The saturation field of the ionic Hubbard model on a two-dimensional net with 20-rings and six sites per cell

Spin-½ electrons move on an infinite two-dimensional lattice with sites A, B, C, D, E and F in each cell. Each cell's bonds, with the far end's cell offset in brackets, are of five types:
  α: A–B, A–B(1,0)
  β: B–C
  γ: C–F
  δ: D–E, D–E(1,1)
  ζ: D–F
Coordination numbers are 2 for A, C, E and F, and 3 for B and D.

  H = −Σ_bonds t T_ij + Σ_sites [U d_i + ε n_i],

with T_ij = Σ_σ (c†_iσ c_jσ + h.c.), n_i = n_i↑ + n_i↓ and d_i = n_i↑ n_i↓. Here t = 1 and U = 3; ε = 3 on A, C and D; ε = −3 on B, E and F. There is n = 1 electron per site. A field adds −ω times the total Sᶻ. What is the least ω = ω_c at which the state with all spins up is a ground state?

Bounds are rounded outwards (lower ones down, upper ones up), and Lanczos's values of Δ up. Percentages come from the printed bounds.

A lower bound on ω_c. The polarized state cannot hop, and is an eigenstate of H with energy 0 per site. If one flipped spin changes H by Δ, a dilute gas of them wins for ω < −Δ. Apply −S⁻_A + 2 S⁻_B − S⁻_C − 2 S⁻_D + S⁻_E + S⁻_F, summed over the cells R with phase exp(ik·R) at k = (0, 0). Lanczos's recursion from this state has the diagonal elements 0, 3, 10917/3650, ≈2.8895, ≈3.1937 and squared couplings 29/3, 3650/87, ≈0.77567, ≈42.783. Numbers marked ≈ are rounded from exact fractions, which the later steps use. Two vectors give Δ = 1.5 − √(2.25 + 29/3) ≤ −1.9520, and further ones −4.6129, −4.6474 and −4.7320.
A larger basis has every configuration, up to translation, that H reaches in a few steps from a flip within one site. With 150 of them, the lowest Δ is about −4.775 at k = (0, 0), −4.759 at (0, π/2), −4.757 at (0, π), −4.758 at (2π/3, −2π/3), −4.585 at (2π/3, 2π/3), −4.510 at (π, 0) and −4.631 at (π, π/2). At k = (0, 0) the proved bounds are:
steps | configurations | ω_c is at least
1 | 20 | 4.2602
2 | 40 | 4.6190
3 | 66 | 4.7188
4 | 102 | 4.7587
6 | 214 | 4.7826
9 | 578 | 4.7890
10 | 770 | 4.7896
The flip can also fall apart. A hole at k = (0, 0) changes H by at most −3.8364, and a distant down electron at k = (0, 0) by at most −0.8364, so ω_c ≥ 4.6728, which is no better.

An upper bound. Spread the terms of one cell of H − ωSᶻ − μ Σ n_i over equivalent places in a cluster operator h, or in several (I, II, …). The whole is then a positive sum of symmetric copies of these, so if all spins up is lowest in each, it is an exact ground state. The table has the least ω for which this was proved, with each type of term's total shared equally and with the shares optimized. In equal sharing, each of several clusters counts once for every symmetric copy that it has per cell. Sites are named by position, so B10 is site B of cell (1,0).
row | sites | bonds | equal weights | optimized | excess over 4.7896 | seconds
(a) | B00 C00 F00; D00 E00 F00; A00 B00 C00 | 1β 1γ; 1δ 1ζ; 1α 1β | 6.624 | 5.254 | 9.7% | 0.4
(b) | B00 C00 F00; D00 E00 F00; A00 B00 B10 | 1β 1γ; 1δ 1ζ; 2α | 5.224 | 5.204 | 8.7% | 0.2
(c) | B00 C00 D00 F00; A00 B00 C00 F00; C00 D00 E00 F00 | 1β 1γ 1ζ; 1α 1β 1γ; 1γ 1δ 1ζ | 5.935 | 5.205 | 8.7% | 0.6
(d) | B00 C00 D00 F00; A00 A10 B10 C10; D00 E00 F00 E11 | 1β 1γ 1ζ; 2α 1β; 2δ 1ζ | 6.183 | 5.117 | 6.8% | 0.6
(e) | A00 B00 C00 D00 F00; B00 C00 D00 E00 F00 | 1α 1β 1γ 1ζ; 1β 1γ 1δ 1ζ | 6.371 | 5.181 | 8.2% | 0.7
(f) | A00 B00 C00 D00 F00; C00 D00 E00 F00 E11 | 1α 1β 1γ 1ζ; 1γ 2δ 1ζ | 7.161 | 5.165 | 7.8% | 0.8
(g) | A00 B00 C00 D00 E00 F00 | 1α 1β 1γ 1δ 1ζ | 5.176 | 5.176 | 8.1% | 0.3
(h) | A00 B00 C00 D00 E00 F00 E11 | 1α 1β 1γ 2δ 1ζ | 5.162 | 5.162 | 7.8% | 1

Row (g), with sites numbered from 1 as listed, has bonds α 12, β 23, γ 36, δ 45, ζ 46. At ω = 5.18 and μ = 1.251, take
  h = −2 T_12 − T_23 − T_36 − 2 T_45 − T_46 + 3 d_1 + 3 d_2 + 3 d_3 + 3 d_4 + 3 d_5 + 3 d_6 + 1.749 n_1 − 4.251 n_2 + 1.749 n_3 + 1.749 n_4 − 4.251 n_5 − 4.251 n_6 − 5.18 Sᶻ_1 − 5.18 Sᶻ_2 − 5.18 Sᶻ_3 − 5.18 Sᶻ_4 − 5.18 Sᶻ_5 − 5.18 Sᶻ_6.
All spins up has −23.046. With Sᶻ lower by ½, 1, 3/2, … the lowest levels exceed that by about 0.005, 0.005, 0.04, 0.06, 0.63, 1.58, 5.81, 10.42, 15.58, 20.72, 25.90, 31.08. So ω_c ≤ 5.18. The table's 5.176 has a separate certificate, not shown, with less rounded coefficients.

Row (d) is best, and equal weights reach only 5.162. Result: 4.7896 ≤ ω_c ≤ 5.117. So no larger complex can lie more than 0.3274 per flip below the best of the trial states. The upper bound comes from row (d), by a separate certificate that is not shown.